Ground state of 18 particles with the Coulomb repulsion 1/r in a 2D Mexican-hat trap

18 identical classical particles move in 2 dimensions, each with the energy U = ρ⁴/4 − ρ²/2 at distance ρ from the centre. Each of the 153 pairs adds v = 1/r, with r the straight-line distance. Enclose the lowest energy E₀ over all configurations.

Bounds, including the cost of any other n, are rounded outwards (lower ones down, upper ones up). Gaps come from the printed bounds.

The tangent in r² at r = 2.3 gives v ≥ 0.65217 − 0.041095r² (rounded outwards). As Σ_pairs r² ≤ 18 Σρ², each particle is left with U − 0.73971ρ² ≥ −1.5369, and E₀ ≥ 72.1. A regular 18-gon at ρ = 1.68 has the distances 0.583, 1.149, 1.68, 2.16, 2.574, 2.91, 3.157, 3.309, 3.36. Unrounded, they give v = 1.714, 0.8702, 0.5952, 0.4630, 0.3885, 0.3437, 0.3167, 0.3022, 0.2976, with U = 0.58029, so E₀ ≤ 103.01.

The best of 600 numerical descents (one mirror line), with its particles grouped by ρ, and with distances and energies from the unrounded positions:
particles | ρ | azimuths φ (°) | nearest r | ΣU | Σv within
5 | 0.96 to 0.97 | 36 108 180 252 324 | 0.85 to 0.89 | −1.2436 | 7.1417
13 | 1.73 to 1.81 | 0 27 56 83 111 139 166 194 221 249 277 304 333 | 0.82 to 0.85 | 11.7844 | 40.7641
Pairs between rows add 39.8279. The total, verified and rounded up, gives E₀ ≤ 98.275.

Let K(x, x′) = Σ_m K_m(ρ, ρ′) cos m(φ − φ′). If each K_m is a positive semidefinite form in a few functions of ρ, then Σ_ij K, with i = j included, is a sum of squares. Subtracting it and sharing the one-body terms among the pairs gives E₀ ≥ 153 min [v − 2K(x, x′) + W(x) + W(x′)] with W = [U − K(x, x)]/17. With functions adapted to the trial configuration above, a semidefinite program picks K at sampled positions, and the minimum is then bounded rigorously on small cells, and far out by the growth of U. Its dual, the relaxed optimum, is a pair distribution that no configuration need have. The table gives its (uncertified) particle count and mean ρ in zones cut midway between the rows above. Gaps are relative to 18a|v′(a)| = 21.6, with a = 0.835 the median nearest distance.
functions for m = 0, 1, … | relaxed optimum | lower bound | gap | seconds
3 2 1 1 | 0.02 at 0.77, 17.98 at 1.63 | 88.1 | 47% | 5.8
4 2 2 2 1 1 1 | 1.39 at 0.52, 16.61 at 1.65 | 94.49 | 18% | 7.2
5 4 3 3 2 2 2 1 1 1 | 3.43 at 0.84, 14.57 at 1.72 | 97.570 | 3.3% | 8.4
7 6 5 5 4 4 3 3 2 2 2 1 1 1 | 4.81 at 0.96, 13.19 at 1.77 | 98.233 | 0.19% | 14
9 8 7 7 6 6 5 5 5 4 4 3 3 2 2 2 2 1 1 1 | 4.97 at 0.96, 13.03 at 1.77 | 98.251 | 0.11% | 17

A harmonic costs nothing on a thin ring where its own sum vanishes. On the trial's largest row, the unrounded angles give Σ_ij cos m(φ − φ′) = 0, 1×10⁻⁶, 0.001, 5×10⁻⁹, 0.09, 1×10⁻⁸, 3×10⁻⁷, 0.24, 2×10⁻⁸, 0.01, 0.0002, 1×10⁻⁷, 167.7, 3×10⁻⁷ for m = 1 to 14. Most of the best kernel's gap of 0.024 is lost in passing from sampled positions to whole cells.

The number n of particles with ρ < 1.375 is 5 in the trial and 4.97 in the best kernel's relaxed optimum. Once n is fixed, pairs with two, one or no particles there can have separate minima. For n = 5 a new kernel gives 10 × 0.647289 + 65 × 0.643014 + 78 × 0.64087 ≥ 98.256. One more kernel is made for n = 0 to 4 together and one for n = 6 to 18 together (70 s in all), and each n takes the best bound from any kernel, the earlier ones included:
n | E, at least
0 to 2 | 98.709
3 | 98.540
4 | 98.353
5 | 98.256
6 | 98.380
7 | 98.548
8 to 18 | 98.715
Every ground state thus has n = 5, and any other n costs at least 0.078 more. In all, 98.256 ≤ E₀ ≤ 98.275, a gap of 0.088% against the tangent's 121%.